Lower bounds from smaller clusters, for charges (−1, −1, −1, +2, +2) of masses (10, 5, 5, 2, 1)

Five point charges move in continuous three-dimensional space, with H = Σ pᵢ²/2mᵢ + Σᵢ<ⱼ qᵢqⱼ/rᵢⱼ and ħ = 1. Particles 1 to 5 have charges −1, −1, −1, +2, +2 and masses 10, 5, 5, 2, 1. E is the bottom of the spectrum, at zero total momentum, with identical particles symmetric in space. Labels such as 14 name groups of particles. Bound E by splitting H.

Bounds are rounded outwards (lower ones down, upper ones up). Gaps, and percentages of them, come from the printed numbers.

If H is split into pieces, E is at least the sum of their ground energies. An attraction −g/r with kinetic energy νk²/2, where the momentum k is conjugate to the separation, has the ground energy −g²/(2ν). An isolated pair has ν = 1/mᵢ + 1/mⱼ:
attracting pairs | g | ν | energy alone
14 | 2 | 0.6 | −10/3
15 | 2 | 1.1 | −20/11
24, 34 | 2 | 0.7 | −20/7
25, 35 | 2 | 1.2 | −5/3

Drop the repulsions (12, 13, 23, 45) and divide each particle's kinetic energy equally among its attractions. Rounded down, the pairs get ν₁₄ = 0.2166; ν₁₅ = 0.3833; ν₂₄ = ν₃₄ = 4/15; ν₂₅ = ν₃₅ = 13/30, so E ≥ −½[4/0.2166 + 4/0.3833 + 2 × 4/(4/15) + 2 × 4/(13/30)] ≥ −38.683. Better, particle 1 gives all to 14; 2 gives all to 24; 3 gives all to 34; 4 gives 0.47 to 14, 0.27 to 24 and 0.26 to 34; 5 gives 1/3 to 15, 1/3 to 25 and 1/3 to 35. Then ν₁₄ = ν₂₄ = 0.335; ν₁₅ = ν₂₅ = ν₃₅ = 1/3; ν₃₄ = 0.33, and E ≥ −½[2 × 4/0.335 + 3 × 4/(1/3) + 4/0.33] ≥ −36.001.

At zero total momentum p₁ can be eliminated, and any combination Σcₙpₙ with cⱼ − cᵢ = 1 (and c₁ = 0) is conjugate to the separation of i and j. A semidefinite program picks
k₁₄ = 0.437p₂ + 0.437p₃ + p₄ + 0.297p₅, ν₁₄ = 0.396
k₁₅ = 0.252p₂ + 0.252p₃ + 0.163p₄ + p₅, ν₁₅ = 0.534
k₂₄ = −0.544p₂ + 0.009p₃ + 0.456p₄ − 0.13p₅, ν₂₄ = 0.44
k₂₅ = −0.324p₂ + 0.016p₃ − 0.07p₄ + 0.676p₅, ν₂₅ = 0.562
k₃₄ = 0.009p₂ − 0.544p₃ + 0.456p₄ − 0.13p₅, ν₃₄ = 0.44
k₃₅ = 0.016p₂ − 0.324p₃ − 0.07p₄ + 0.676p₅, ν₃₅ = 0.562
To three decimals, Σνk² is 0.299p₂² + 0.299p₃² + 0.599p₄² + 1.097p₅² + 0.199p₂·p₃ + 0.2p₂·p₄ + 0.199p₂·p₅ + 0.2p₃·p₄ + 0.199p₃·p₅ + 0.199p₄·p₅, and twice the kinetic energy is 0.3p₂² + 0.3p₃² + 0.6p₄² + 1.1p₅² + 0.2p₂·p₃ + 0.2p₂·p₄ + 0.2p₂·p₅ + 0.2p₃·p₄ + 0.2p₃·p₅ + 0.2p₄·p₅. Unrounded, the latter minus the former is positive semidefinite. So E ≥ −½[4/0.396 + 4/0.534 + 2 × 4/0.44 + 2 × 4/0.562] ≥ −25.005.

A triple can also keep part of a repulsion. Each takes a positive part of the kinetic form, which fixes its three ν (rounded here, with their shares of the isolated values; the rest of each is spent in triples that lack that pair). Its energy is at least inf (hφ)/φ for its Hamiltonian h and any φ > 0 (Barta). Here log φ is a polynomial of 255 terms in compactified distances, and Bernstein expansions verify the infimum. With optimized shares:
145: potential −0.96/r₁₄ − 1.34/r₁₅ + 1.28/r₄₅, with ν₁₄ = 0.2259 (38%), ν₁₅ = 0.4333 (39%), ν₄₅ = 0.2506 (17%). Its pair 15 alone would have −2.072, and the triple is above −2.0939.
245 (and likewise 345): potential −1/r₂₄ − 1.28/r₂₅ + 1.36/r₄₅, with ν₂₄ = 0.2731 (39%), ν₂₅ = 0.4474 (37%), ν₄₅ = 0.0510 (3.4%). Its pair 25 alone would have −1.831, and the triple is above −1.8497.
124 (and likewise 134): potential −0.52/r₁₄ − 0.56/r₂₄ + 0.65/r₁₂, with ν₁₄ = 0.1417 (24%), ν₂₄ = 0.1643 (23%), ν₁₂ = 0.0038 (1.3%). Its pair 24 alone would have −0.9544, and the triple is above −0.9607.
234: potential −0.44/r₂₄ − 0.44/r₃₄ + 0.53/r₂₃, with ν₂₄ = 0.1294 (18%), ν₃₄ = 0.1294 (18%), ν₂₃ = 0.0020 (0.50%). Its pair 24 alone would have −0.7481, and the triple is above −0.7522.
125 (and likewise 135): potential −0.33/r₁₅ − 0.32/r₂₅ + 0.35/r₁₂, with ν₁₅ = 0.1571 (14%), ν₂₅ = 0.1565 (13%), ν₁₂ < 0.0001. Its pair 15 alone would have −0.3466, and the triple is above −0.3822.
235: potential −0.4/r₂₅ − 0.4/r₃₅ + 0.47/r₂₃, with ν₂₅ = 0.1858 (15%), ν₃₅ = 0.1858 (15%), ν₂₃ < 0.0001. Its pair 25 alone would have −0.4306, and the triple is above −0.4522.
So E ≥ −2.0939 − 2 × 1.8497 − 2 × 0.9607 − 0.7522 − 2 × 0.3822 − 0.4522 ≥ −9.684.

From above, 300 correlated Gaussians give E ≤ −6.909, in ball arithmetic. Relative to that energy:
pieces | E ≥ | gap | seconds
pairs, equal shares | −38.683 | 460% | –
pairs, tuned shares | −36.001 | 421% | –
pairs, mixed momenta | −25.005 | 262% | 0.03
triples | −9.684 | 40% | 140
Thus −9.684 ≤ E ≤ −6.909, from the row for triples. Triples close 85% of the gap that pairs leave.

The rest is uncertified. The triples' own trial energies add up to −9.591, so up to about 3.4% of their gap comes from bounding them, and the rest from the splitting. With the repulsions dropped, the best triples would give about −24.0. In the Gaussian state the repulsion is 3.28 (12, 13), 1.41 (23) and 4.44 (45), or 50% of the pairs' gap of 18.096. Each triple's mean in that state exceeds its bound. The last column is the loss, relative to |E|, of the best splitting without that triple and its copies.
triple | mean | excess, over all copies | loss without it
145 | −1.6991 | 0.3948 | 20%
245 (×2) | −1.4206 | 0.8582 | 44%
124 (×2) | −0.7243 | 0.4728 | 24%
234 | −0.5215 | 0.2307 | 7.5%
125 (×2) | −0.1050 | 0.5544 | 8.1%
235 | −0.1887 | 0.2635 | 5.2%

The relaxations' optimal ⟨1/r⟩, beside the Gaussian state's:
pairs | coupling | pairs' optimum | triples' optimum | Gaussians
12, 13 | +1 | dropped | 0.96 | 1.64
14 | −2 | 5.05 | 2.5 | 2.81
15 | −2 | 3.75 | 1.7 | 1.43
23 | +1 | dropped | 0.84 | 1.41
24, 34 | −2 | 4.55 | 2.2 | 2.14
25, 35 | −2 | 3.56 | 1.6 | 1.48
45 | +4 | dropped | 0.45 | 1.11